Ising model on the rectangular lattice, with J₁, J₂, J₃, J₆, J₇ and J₇′

The infinite rectangular lattice consists of the integer points (x, y), with metric R² = x² + 2y². Each site has a spin σ = ±1, and H = Σ J σᵢσⱼ, counting each pair once, with couplings labelled by symmetry class.

class | R² | example | pairs per site
1 | 1 | (0,0) to (1,0) | 1
2 | 2 | (0,0) to (0,1) | 1
3 | 3 | (0,0) to (1,1) | 2
6 | 8 | (0,0) to (0,2) | 1
7 | 9 | (0,0) to (1,2) | 2
7′ | 9 | (0,0) to (3,0) | 1

Bound the ground-state energy per site, E₀, for (J₁, J₂, J₃, J₆, J₇, J₇′) = (6, 5, 2, 5, −1, −3), (−8, 3, 8, 6, 2, 8), (−3, 1, 1, 1, 1, 1), (−10, 10, −4, −7, −3, 3), (6, −1, 1, −5, −2, −4), (5, 3, 1, −1, −1, −1), (8, 6, 1, 3, −1, −4) and (3, 1, 1, 1, −1, 1).

With spatial averages C = ⟨σᵢσⱼ⟩, the energy per site is E = J₁C₁ + J₂C₂ + 2J₃C₃ + J₆C₆ + 2J₇C₇ + J₇′C₇′. An inequality that holds in every state of a small cluster can be averaged over all the cluster's symmetry images. That makes it a linear constraint on these moments in any configuration, periodic or not. Below, a, b, c, … are the values on a cluster's sites, in order, and brackets give the classes of their pairs. Each step adds a constraint that the last optimum violates, and minimizes E again. The steps were picked from a wider search, with the final certificate known.

For (6, 5, 2, 5, −1, −3), E = 6C₁ + 5C₂ + 4C₃ + 5C₆ − 2C₇ − 3C₇′. Term by term, E ≥ −25 at the moments (C₁, C₂, C₃, C₆, C₇, C₇′) = (−1, −1, −1, −1, 1, 1).
On the straight row a (0,0), b (0,1), c (0,2) [ab, bc in class 2; ac in 6], ⟨(a+b+c)²⟩ = 3 + 4C₂ + 2C₆ ≥ 1, as the sum is odd, so L₁ = 1 + 2C₂ + C₆ ≥ 0. It was −2 at the last optimum; now linear programming gives E ≥ −20 at (−1, 0, −1, −1, 1, 1).
On the triangle a (0,0), b (1,1), c (0,2) [ab, bc in 3; ac in 6], (a+b+c)² ≥ 1 gives L₂ = 1 + 2C₃ + C₆ ≥ 0. It was −2; now E ≥ −16 at (−1, 0, 0, −1, 1, 1).
On the straight row a (2,0), b (−1,0), c (0,0), d (1,0) [bc, cd, da in 1; ab in 7′], one of a = b, b ≠ c, c ≠ d, d ≠ a must fail. Their failure rates obey (1 − C₇′)/2 + 3(1 + C₁)/2 ≥ 1, or L₃ = 2 + 3C₁ − C₇′ ≥ 0. It was −2; now E ≥ −12 at (−1/3, 0, 0, −1, 1, 1).
On a (−1,0), b (2,0), c (1,2), d (0,0) [da in 1; bc, cd in 7; ab in 7′], one of a = b, b = c, c = d, d ≠ a must fail. Their failure rates obey (1 − C₇′)/2 + 2(1 − C₇)/2 + (1 + C₁)/2 ≥ 1, or L₄ = 2 + C₁ − 2C₇ − C₇′ ≥ 0. It was −4/3; now E ≥ −32/3 at (−1/3, 0, 0, −1, 1/3, 1).
The certificate is E + 32/3 = (5/2)L₁ + 2L₂ + (5/3)L₃ + L₄ + (1/2)(1 + C₆) + (1/3)(1 − C₇′), in which no term is negative. From above, a search of periodic cells suggests σ = −1 only where 4x + 3y ≡ 0, 1, 2, 3, 4, 5 mod 12 (12-site cell). Per cell 8 of 12, 6 of 12, 12 of 24, 12 of 12, 8 of 24 and 0 of 12 pairs are antiparallel, which matches the optimum, so E₀ = −32/3.
Relative to the ordering energy (a uniformly random configuration’s energy minus this one’s), 32/3, the gap went 134%, 88%, 50%, 13%, 0, and dropping one constraint reopens it to 47% (L₁), 38% (L₂), 31% (L₃) or 13% (L₄). For general couplings the multipliers are J₂/2 on L₁, J₃ on L₂, (J₁ + J₇)/3 on L₃, −J₇ on L₄, (2J₆ − J₂ − 2J₃)/2 on (1 + C₆) and (2J₇ − J₁ − 3J₇′)/3 on (1 − C₇′). Varying J₃ alone, the proof holds for 0 ≤ J₃ ≤ 5/2.

For (−8, 3, 8, 6, 2, 8), E = −8C₁ + 3C₂ + 16C₃ + 6C₆ + 4C₇ + 8C₇′. With L₁ to L₄, E ≥ −33 at (1, −1, −1, 1, −1, −1).
On (0,0), (1,0), (0,2) [ab in 1; ac in 6; bc in 7], (b+c−a)² ≥ 1 gives L₅ = 1 − C₁ − C₆ + C₇ ≥ 0. It was −2; now E ≥ −26 at (1, 0, 0, −1, −1, −1).
On the straight row a (2,0), b (1,0), c (0,0), d (−1,0) [ab, bc, cd in 1; da in 7′], one of a = b, b = c, c = d, d ≠ a must fail. Their failure rates obey 3(1 − C₁)/2 + (1 + C₇′)/2 ≥ 1, or L₆ = 2 − 3C₁ + C₇′ ≥ 0. It was −2; now E ≥ −23 at (1/3, −1/3, −1/3, −1/3, −1, −1).
On a (0,0), b (−1,0), c (2,0), d (1,2) [ab in 1; cd, da in 7; bc in 7′], one of a = b, b ≠ c, c ≠ d, d ≠ a must fail. Their failure rates obey (1 − C₁)/2 + (1 + C₇′)/2 + 2(1 + C₇)/2 ≥ 1, or L₇ = 2 − C₁ + 2C₇ + C₇′ ≥ 0. It was −4/3; now E ≥ −68/3 at (1/3, −2/3, −2/3, 1/3, −1/3, −1).
On a (0,0), b (−1,0), c (2,0), d (1,1) [ab in 1; cd, da in 3; bc in 7′], one of a = b, b ≠ c, c ≠ d, d ≠ a must fail. Their failure rates obey (1 − C₁)/2 + (1 + C₇′)/2 + 2(1 + C₃)/2 ≥ 1, or L₈ = 2 − C₁ + 2C₃ + C₇′ ≥ 0. It was −2/3; now E ≥ −61/3 at (1/3, −1/3, −1/3, −1/3, −1/3, −1).
The certificate is E + 61/3 = (3/2)L₁ + (9/2)L₂ + (5/6)L₆ + 2L₇ + (7/2)L₈ + (5/3)(1 + C₇′). Take σ = −1 only where x − 2y ≡ 0, 1, 2 mod 6 (6-site cell). Per cell 2 of 6, 4 of 6, 8 of 12, 4 of 6, 8 of 12 and 6 of 6 pairs are antiparallel, which matches the optimum, so E₀ = −61/3.
Relative to the ordering energy, 61/3, the gap went 62%, 28%, 13%, 11%, 0, and dropping one constraint reopens it to 9.8% (L₁), 28% (L₂), 8.2% (L₆), 13% (L₇) or 11% (L₈). As C₇ = −1/3 − (1/6)L₆ + (1/2)L₇ − (1/3)(1 + C₇′), any configuration within ε of E₀ has −1/3 − (1/5)ε ≤ C₇ ≤ −1/3 + (1/4)ε.

For (−3, 1, 1, 1, 1, 1), E = −3C₁ + C₂ + 2C₃ + C₆ + 2C₇ + C₇′. With L₁ to L₈, E ≥ −5 at (1, 0, 0, −1, −1, 1).
The certificate is E + 5 = (1/2)L₁ + L₂ + (1/2)L₅ + (3/4)L₆ + (1/4)L₇ + (1 + C₇). Take σ = −1 only where y ≡ 0, 1 mod 4 (4-site cell). Per cell 0 of 4, 2 of 4, 4 of 8, 4 of 4, 8 of 8 and 0 of 4 pairs are antiparallel, which matches the optimum, so E₀ = −5.
Relative to the ordering energy, 5, dropping one constraint reopens the gap to 20% (L₁), 40% (L₂), 20% (L₅), 6.7% (L₆) or 6.7% (L₇). The simpler choice of σ = −1 only where y ≡ 0 mod 2 (2-site cell) has moments (1, −1, −1, 1, 1, 1), so the certificate's nonzero terms are L₇ = 4 and 1 + C₇ = 2, and it lies (1/4)·4 + 2 = 3 above the lower bound.

For (−10, 10, −4, −7, −3, 3), E = −10C₁ + 10C₂ − 8C₃ − 7C₆ − 6C₇ + 3C₇′. With L₁ to L₈, E ≥ −38 at (1, −1, 1, 1, 1, 1).
On (0,0), (1,0), (0,1) [ab in 1; ac in 2; bc in 3], (a−b+c)² ≥ 1 gives L₉ = 1 − C₁ + C₂ − C₃ ≥ 0. It was −2; now E ≥ −80/3 at (1/3, −1, −1/3, 1, 1, −1).
On a (−1,0), b (0,0), c (1,2), d (2,0) [ab in 1; bc, cd in 7; da in 7′], one of a = b, b = c, c = d, d ≠ a must fail. Their failure rates obey (1 − C₁)/2 + 2(1 − C₇)/2 + (1 + C₇′)/2 ≥ 1, or L₁₀ = 2 − C₁ − 2C₇ + C₇′ ≥ 0. It was −4/3; now E ≥ −24 at (−1, −1, 1, 1, 1, −1).
On the sites of L₅, (a+b−c)² ≥ 1 gives L₁₁ = 1 + C₁ − C₆ − C₇ ≥ 0. It was −2; now E ≥ −68/3 at (1/3, −1, −1/3, 1, 1/3, −1).
The certificate is E + 68/3 = 8L₉ + (8/3)L₁₀ + (2/3)L₁₁ + 2(1 + C₂) + (19/3)(1 − C₆) + (1/3)(1 + C₇′). Take σ = −1 only where x + 3y ≡ 0, 1, 2 mod 6 (6-site cell). Per cell 2 of 6, 6 of 6, 8 of 12, 0 of 6, 4 of 12 and 6 of 6 pairs are antiparallel, which matches the optimum, so E₀ = −68/3.
Relative to the ordering energy, 68/3, the gap went 68%, 18%, 5.9%, 0, and dropping one constraint reopens it to 68% (L₉) or 5.9% (L₁₁). Dropping just L₁₀ costs nothing. For general couplings the multipliers are −2J₃ on L₉, (2J₃ − J₁ − 2J₇)/3 on L₁₀, (2J₁ − 4J₃ − 2J₇)/3 on L₁₁, J₂ + 2J₃ on (1 + C₂), (4J₃ + 2J₇ − 2J₁ − 3J₆)/3 on (1 − C₆) and (J₁ − 2J₃ + 2J₇ + 3J₇′)/3 on (1 + C₇′). Varying J₂ alone, the proof holds for J₂ ≥ 8.

For (6, −1, 1, −5, −2, −4), E = 6C₁ − C₂ + 2C₃ − 5C₆ − 4C₇ − 4C₇′. With L₁ to L₁₁, E ≥ −38/3 at (−1/3, 1, −1, 1, −1/3, 1).
On a (2,0), b (−1,0), c (0,0), d (1,1) [bc in 1; cd, da in 3; ab in 7′], one of a = b, b ≠ c, c ≠ d, d ≠ a must fail. Their failure rates obey (1 − C₇′)/2 + (1 + C₁)/2 + 2(1 + C₃)/2 ≥ 1, or L₁₂ = 2 + C₁ + 2C₃ − C₇′ ≥ 0. It was −4/3; now E ≥ −34/3 at (−1/3, 1, −1/3, 1, −1/3, 1).
The certificate is E + 34/3 = (1/3)L₃ + 4L₁₁ + L₁₂ + (1 − C₂) + (1 − C₆) + (8/3)(1 − C₇′). Take σ = −1 only where x ≡ 0 mod 3 (3-site cell). Per cell 2 of 3, 0 of 3, 4 of 6, 0 of 3, 4 of 6 and 0 of 3 pairs are antiparallel, which matches the optimum, so E₀ = −34/3.
Relative to the ordering energy, 34/3, the gap went 12%, 0, and dropping one constraint reopens it to 5.9% (L₃), 24% (L₁₁) or 12% (L₁₂). The simpler choice of σ = −1 only where y ≡ 0 mod 2 (2-site cell) has moments (1, −1, −1, 1, 1, 1), so the certificate's nonzero terms are L₃ = 4 and 1 − C₂ = 2, and it lies (1/3)·4 + 2 = 10/3 above the lower bound.

For (5, 3, 1, −1, −1, −1), E = 5C₁ + 3C₂ + 2C₃ − C₆ − 2C₇ − C₇′. With L₁ to L₁₂, E ≥ −8 at (−1, −1, −1, 1, −1, −1).
On the sites of L₉, (a+b+c)² ≥ 1 gives L₁₃ = 1 + C₁ + C₂ + C₃ ≥ 0. It was −2; now E ≥ −17/3 at (−1/3, −2/3, 0, 1/3, 1/3, 1).
On a (0,−1), b (−1,0), c (0,0), d (1,0), e (2,0), f (0,1), g (1,1) [bc, cd, de, fg in 1; ac, cf, dg in 2; ab, ad, bf, cg, df, eg in 3; bd, ce in a further class 4, with R² = 4; ae, bg, ef in a further class 5, with R² = 6; af in 6; ag in 7; be in 7′], ⟨(a+2b+2c+d−e+f+g)²⟩ = 13 + 12C₁ + 10C₂ + 14C₃ + 2C₆ + 2C₇ − 4C₇′ ≥ 1, so L₁₄ = 6 + 6C₁ + 5C₂ + 7C₃ + C₆ + C₇ − 2C₇′ ≥ 0. It was −2/3; now E ≥ −11/2 at (−1/2, −1/2, 0, 0, 1/2, 1/2).
On a (−1,0), b (0,0), c (1,0), d (2,0), e (0,2), f (1,2), add these lines, whose means follow the arrows:
  ab + bc + cd + ef → 4C₁
  −(be + cf) → −2C₆
  −(ae + bf + ce + df) → −4C₇
  −2ad → −2C₇′
Over 2⁶ states the least sum is −4, so L₁₅ = 2 + 2C₁ − C₆ − 2C₇ − C₇′ ≥ 0. It was −1/2; now E ≥ −16/3 at (−1/3, −1, 1/3, 1, −1/3, 1).
The certificate is E + 16/3 = (1/2)L₁ + (1/3)L₃ + L₁₁ + 2L₁₃ + (1/2)L₁₅ + (1/6)(1 − C₇′). Take σ = −1 only where 2x + 3y ≡ 0, 1, 2 mod 6 (6-site cell). Per cell 4 of 6, 6 of 6, 4 of 12, 0 of 6, 8 of 12 and 0 of 6 pairs are antiparallel, which matches the optimum, so E₀ = −16/3.
Relative to the ordering energy, 16/3, the gap went 50%, 6.3%, 3.1%, 0, and dropping one constraint reopens it to 13% (L₁), 13% (L₃), 13% (L₁₁), 3.7% (L₁₃) or 3.1% (L₁₅). As C₁ = −1/3 + (1/3)L₃ − (1/3)(1 − C₇′), any configuration within ε of E₀ has −1/3 − 2ε ≤ C₁ ≤ −1/3 + ε.

For (8, 6, 1, 3, −1, −4), E = 8C₁ + 6C₂ + 2C₃ + 3C₆ − 2C₇ − 4C₇′. With L₁ to L₁₅, E ≥ −53/5 at (−1/3, −2/15, −2/15, −11/15, 1/3, 1).
On a (0,−1), b (−2,0), c (−1,0), d (0,0), e (1,0), f (2,0), g (0,1), add:
  2(cd + de) + bc + ef → 6C₁
  2(ad + dg) → 4C₂
  2(ac + ae + cg + eg) → 8C₃
  2ag → 2C₆
  −(be + cf) → −2C₇′
Over 2⁷ states the least sum is −6, so L₁₆ = 3 + 3C₁ + 2C₂ + 4C₃ + C₆ − C₇′ ≥ 0. It was −8/15; now E ≥ −31/3 at (−1/3, −1/3, 0, −1/3, 1/3, 1).
The certificate is E + 31/3 = (5/2)L₁ + (11/6)L₃ + L₄ + (1/2)L₁₆ + (2/3)(1 − C₇′). Take σ = −1 only where 2x − y ≡ 0, 1, 3 mod 6 (6-site cell). Per cell 4 of 6, 4 of 6, 6 of 12, 4 of 6, 4 of 12 and 0 of 6 pairs are antiparallel, which matches the optimum, so E₀ = −31/3.
Relative to the ordering energy, 31/3, the gap went 2.6%, 0, and dropping one constraint reopens it to 45% (L₁), 35% (L₃), 6.5% (L₄) or 2.6% (L₁₆). For general couplings the multipliers are (J₂ − J₃)/2 on L₁, (2J₁ − J₂ − 3J₃ + 2J₆ + 2J₇)/6 on L₃, (2J₆ − J₂ − 2J₇)/2 on L₄, (J₂ − 2J₆)/2 on L₁₅, J₃/2 on L₁₆ and (J₂ + 4J₇ − 2J₁ − 2J₆ − 6J₇′)/6 on (1 − C₇′). Varying J₆ alone, the proof holds for 2 ≤ J₆ ≤ 3. Above 3 the structure is beaten by σ = −1 only where 4x + 3y ≡ 0, 1, 2, 3, 4, 5 mod 12 (12-site cell), with moments (−1/3, 0, 0, −1, 1/3, 1).

For (3, 1, 1, 1, −1, 1), E = 3C₁ + C₂ + 2C₃ + C₆ − 2C₇ + C₇′. With L₁ to L₁₆, E ≥ −7 at (−1, 0, 0, −1, 1, −1).
The certificate is E + 7 = (1/2)L₁ + L₂ + (1/2)L₁₁ + (5/2)(1 + C₁) + (3/2)(1 − C₇) + (1 + C₇′). Take σ = −1 only where 2x + y ≡ 0, 1 mod 4 (4-site cell). Per cell 4 of 4, 2 of 4, 4 of 8, 4 of 4, 0 of 8 and 4 of 4 pairs are antiparallel, which matches the optimum, so E₀ = −7.
The simpler choice of σ = −1 only where x ≡ 0 mod 2 (2-site cell) has moments (−1, 1, −1, 1, −1, −1), so the certificate's nonzero terms are L₁ = 4 and 1 − C₇ = 2, and it lies (1/2)·4 + (3/2)·2 = 5 above the lower bound.

The searches whose results were kept took 0.1 s, with candidate clusters and inequalities already listed.